When does a star of 10 + 1 + 30 relativistic bosons with masses 1, 2 and 10 collapse?

In the 3D continuum, H = Σ √(pᵢ² + mᵢ²) − GΣ mᵢmⱼ/rᵢⱼ, with ħ = c = 1. The bosons are 10 of mass 1 (A), 1 of mass 2 (B) and 30 of mass 10 (C). Bound G*, the coupling beyond which H has no lower bound.

Final and intermediate bounds are rounded outwards (lower ones down, upper ones up), with each t rounded up. Gaps come from the printed bounds.

1. Sharing out the pairs. By Kato's inequality, √(p² + m²) ≥ |p| ≥ 2/(πr) about any point. Split each pair's attraction between its two ends, and call a particle's total its load. Then H ≥ 0 if G times every load is at most 2/π. In units of G, the strengths total 45 for AA, 43500 for CC, 20 for AB, 3000 for AC and 600 for BC.
Split evenly, each A carries (45 + 0.5·20 + 0.5·3000)/10 = 155.5, B carries (0.5·20 + 0.5·600) = 310 and C carries (43500 + 0.5·3000 + 0.5·600)/30 = 1510. So G* ≥ 2/(π·1510) ≥ 0.0004216.
If A takes none of AB, A takes all of AC and B takes all of BC, each A carries (45 + 3000)/10 = 304.5, B carries (20 + 600) = 620 and C carries (43500)/30 = 1450. So G* ≥ 2/(π·1450) ≥ 0.0004390.

2. A collapsing state. √(p² + m²) ≤ |p| + m, and e^(−ar) has ⟨|p|⟩ = 8a/(3π). Clouds from e^(−ar) and e^(−br) have ⟨1/r₁₂⟩ = ab(a² + 3ab + b²)/(a + b)³, which is 5a/8 at a = b. Put A in a state so wide that only its rest mass counts, B in a state so wide that only its rest mass counts and C in e^(−λr). The kinetic energy is at most the rest mass plus 240λ/(3π). The attraction is Gλ times 43500·5·1/8 ≥ 27187. If that wins, ⟨H⟩ → −∞ as λ grows, so G* ≤ 240/(3π·27187) ≤ 0.0009367.

Result: 0.0004390 ≤ G* ≤ 0.0009367. Relative to the upper bound, 0.0009367, the gaps are 55.0% (even split) and 53.1% (tuned split).

Below collapse, use √(p² + m²) ≥ t|p| + m√(1 − t²) with t ≥ πG·load/2, so that t|p| cancels each load. From above, ⟨√(p² + m²)⟩ ≤ √(⟨p²⟩ + m²). At G = 0.0003, t = 0.144, 0.293, 0.684 puts the lowest energy above 10·√(1 − 0.144²) + 2·√(1 − 0.293²) + 300·√(1 − 0.684²) ≥ 230.6. Step 2's state at λ = 2.8 puts it below 10 + 2 + 30·√(2.8² + 10²) − 0.0003·2.8·27187 ≤ 300.8, against the rest mass 312.

Second case. The bosons are 10 of mass 1 (A), 1 of mass 3 (B) and 30 of mass 6 (C).

1. Sharing out the pairs. In units of G, the strengths total 45 for AA, 15660 for CC, 30 for AB, 1800 for AC and 540 for BC.
Split evenly, each A carries (45 + 0.5·30 + 0.5·1800)/10 = 96, B carries (0.5·30 + 0.5·540) = 285 and C carries (15660 + 0.5·1800 + 0.5·540)/30 = 561. So G* ≥ 2/(π·561) ≥ 0.001134.
If A takes all of AB, A takes all of AC and B takes 0.97 of BC, each A carries (45 + 30 + 1800)/10 = 187.5, B carries (0.97·540) = 523.8 and C carries (15660 + 0.03·540)/30 ≤ 522.6. So G* ≥ 2/(π·523.8) ≥ 0.001215.

2. A collapsing state. Put A in a state so wide that only its rest mass counts, B in e^(−λr) and C in e^(−2λr). The kinetic energy is at most the rest mass plus 488λ/(3π). The attraction is Gλ times 15660·5·2/8 + 540·2·(1² + 3·2 + 2²)/3³ = 20015. If that wins, ⟨H⟩ → −∞ as λ grows, so G* ≤ 488/(3π·20015) ≤ 0.002587.

Result: 0.001215 ≤ G* ≤ 0.002587. Relative to the upper bound, 0.002587, the gaps are 56.2% (even split) and 53.0% (tuned split).

At G = 0.0009, t = 0.266, 0.741, 0.739 puts the lowest energy above 10·√(1 − 0.266²) + 3·√(1 − 0.741²) + 180·√(1 − 0.739²) ≥ 132.92. Step 2's state at λ = 0.93 puts it below 10 + √(0.93² + 3²) + 30·√(1.86² + 6²) − 0.0009·0.93·20015 ≤ 184.84, against the rest mass 193.

Third case. The bosons are 10 of mass 2 (A), 1 of mass 3 (B) and 30 of mass 10 (C).

1. Sharing out the pairs. In units of G, the strengths total 180 for AA, 43500 for CC, 60 for AB, 6000 for AC and 900 for BC.
Split evenly, each A carries (180 + 0.5·60 + 0.5·6000)/10 = 321, B carries (0.5·60 + 0.5·900) = 480 and C carries (43500 + 0.5·6000 + 0.5·900)/30 = 1565. So G* ≥ 2/(π·1565) ≥ 0.0004067.
If A takes none of AB, A takes all of AC and B takes all of BC, each A carries (180 + 6000)/10 = 618, B carries (60 + 900) = 960 and C carries (43500)/30 = 1450. So G* ≥ 2/(π·1450) ≥ 0.0004390.

2. A collapsing state. Put A in a state so wide that only its rest mass counts, B in a state so wide that only its rest mass counts and C in e^(−λr). The kinetic energy is at most the rest mass plus 240λ/(3π). The attraction is Gλ times 43500·5·1/8 ≥ 27187. If that wins, ⟨H⟩ → −∞ as λ grows, so G* ≤ 240/(3π·27187) ≤ 0.0009367.

Result: 0.0004390 ≤ G* ≤ 0.0009367. Relative to the upper bound, 0.0009367, the gaps are 56.6% (even split) and 53.1% (tuned split).

At G = 0.0003, t = 0.292, 0.453, 0.684 puts the lowest energy above 20·√(1 − 0.292²) + 3·√(1 − 0.453²) + 300·√(1 − 0.684²) ≥ 240.6. Step 2's state at λ = 2.8 puts it below 10·2 + 3 + 30·√(2.8² + 10²) − 0.0003·2.8·27187 ≤ 311.8, against the rest mass 323.